Is there a bond in the 2pσu state of Li₂⁵⁺?

An electron in ℝ³ has H = −½Δ − 3/r_A − 3/r_B in atomic units, with A and B fixed R apart. In ξ = (r_A+r_B)/R and η = (r_B−r_A)/R, the level that becomes 2p in the united atom, 2pσu, has axial angular momentum m = 0, no node in ξ and one node in η. With its energy E(R), does W = E + 9/R have a well, or dip under its limit at infinite R?

Bounds are rounded outwards (lower ones down, upper ones up), with R²E rounded down, distances after "good to" up and chords' coefficients to the nearest. The percentage and the limit on t come from the printed numbers, and are rounded down.

At large R, 2pσu becomes the antisymmetric pair of n = 1 parabolic states with n₁ = 0, n₂ = 0, at −9/2. There W ≈ −9/2 + 6/R (uncertified), which repels at long range through the charges 3 and 2 of the fragments.

With E = −2p²/R², 2r_Ar_B(H−E) is the sum of X = −∂(ξ²−1)∂ + p²(ξ²−1) − 6Rξ on ξ > 1 and Y = −∂(1−η²)∂ + p²(1−η²) on |η| < 1. X's lowest eigenvalue α and Y's second β grow with p and cancel at the level, so 2pσu lies above a trial energy exactly when α + β > 0 there. On Laguerre and Legendre series, X and Y are diagonal plus a sum of squares. Dropping the squares beyond a cut gives exact floors under α and β, and zeroing the coefficients beyond it gives ceilings. At R = 12, cuts at N Laguerre and L Legendre terms of the right parity give:
N | L | W ≥ | W ≤ | above −9/2?
2 | 2 | −13.109 | −2.223 | undecided
2 | 3 | −8.971 | −3.217 | undecided
2 | 4 | −5.467 | −3.767 | undecided
2 | 5 | −4.214 | −3.957 | yes
2 | 6 | −4.023 | −3.995 | yes
2 | 7 | −4.002 | −3.999 | yes

By the virial theorem the product RE falls as R grows, with slope −⟨−½Δ⟩. So a floor under E at R keeps W ≥ −9/2 inwards as far as (RE + 9)/(−9/2). From R = 12:
E(12) ≥ −4.76, so RW ≥ 12×(−4.76) + 9 = −48.12, good to 10.7.
E(10.7) ≥ −4.79, so RW ≥ 10.7×(−4.79) + 9 = −42.253, good to 9.4.
E(9.4) ≥ −4.82, so RW ≥ 9.4×(−4.82) + 9 = −36.308, good to 8.1.
E(8.1) ≥ −4.88, so RW ≥ 8.1×(−4.88) + 9 = −30.528, good to 6.8.
E(6.8) ≥ −4.95, so RW ≥ 6.8×(−4.95) + 9 = −24.66, good to 5.5.
E(5.5) ≥ −5.05, so RW ≥ 5.5×(−5.05) + 9 = −18.775, good to 4.2.
E(4.2) ≥ −5.22, so RW ≥ 4.2×(−5.22) + 9 = −12.924, good to 2.9.
E(2.9) ≥ −5.53, so RW ≥ 2.9×(−5.53) + 9 = −7.037, good to 1.6.
E(1.6) ≥ −6.14, so RW ≥ 1.6×(−6.14) + 9 = −0.824, good to 0.2.
E(0.2) ≥ −4.72, so RW ≥ 0.2×(−4.72) + 9 = 8.056, which isn't negative.
These 10 steps (20 ms) prove W ≥ −9/2 for all R ≤ 12. They exclude neither a well above −9/2 nor one beyond 12. The 6/R alone would allow steps of 6/(9/2) ≈ 1.33; the first is 1.3, and the shortest but the last 1.3.

As the lowest level of its symmetry, 2pσu also has a concave R²E, since in lengths scaled by R it is the minimum of expectation values that are linear in R. So its chords are floors, and 5 of them (with coefficients shown rounded) do the same work:
0 to 1: R²E from 0 to −6.32, so W ≥ 2.68/R ≥ 2.6800
1 to 2: R²E from −6.32 to −23.67, so W ≥ 11.03/R² − 8.35/R ≥ −1.4175
2 to 5: R²E from −23.67 to −127.51, so W ≥ 45.5567/R² − 25.6133/R ≥ −3.6002
5 to 8: R²E from −127.51 to −312.01, so W ≥ 179.99/R² − 52.5/R ≥ −3.8284
8 to 12: R²E from −312.01 to −684.01, so W ≥ 431.99/R² − 84/R ≥ −4.0835

At R = 12, E ≤ −4.7500 lies at least 0.25 under −9/2, which is at least 33.3% of the repulsion 9/12. Multiplying both charges by t and dividing R by t multiplies E by t² and the repulsion by t³, so 2pσu would dip under its limit for t < 0.333.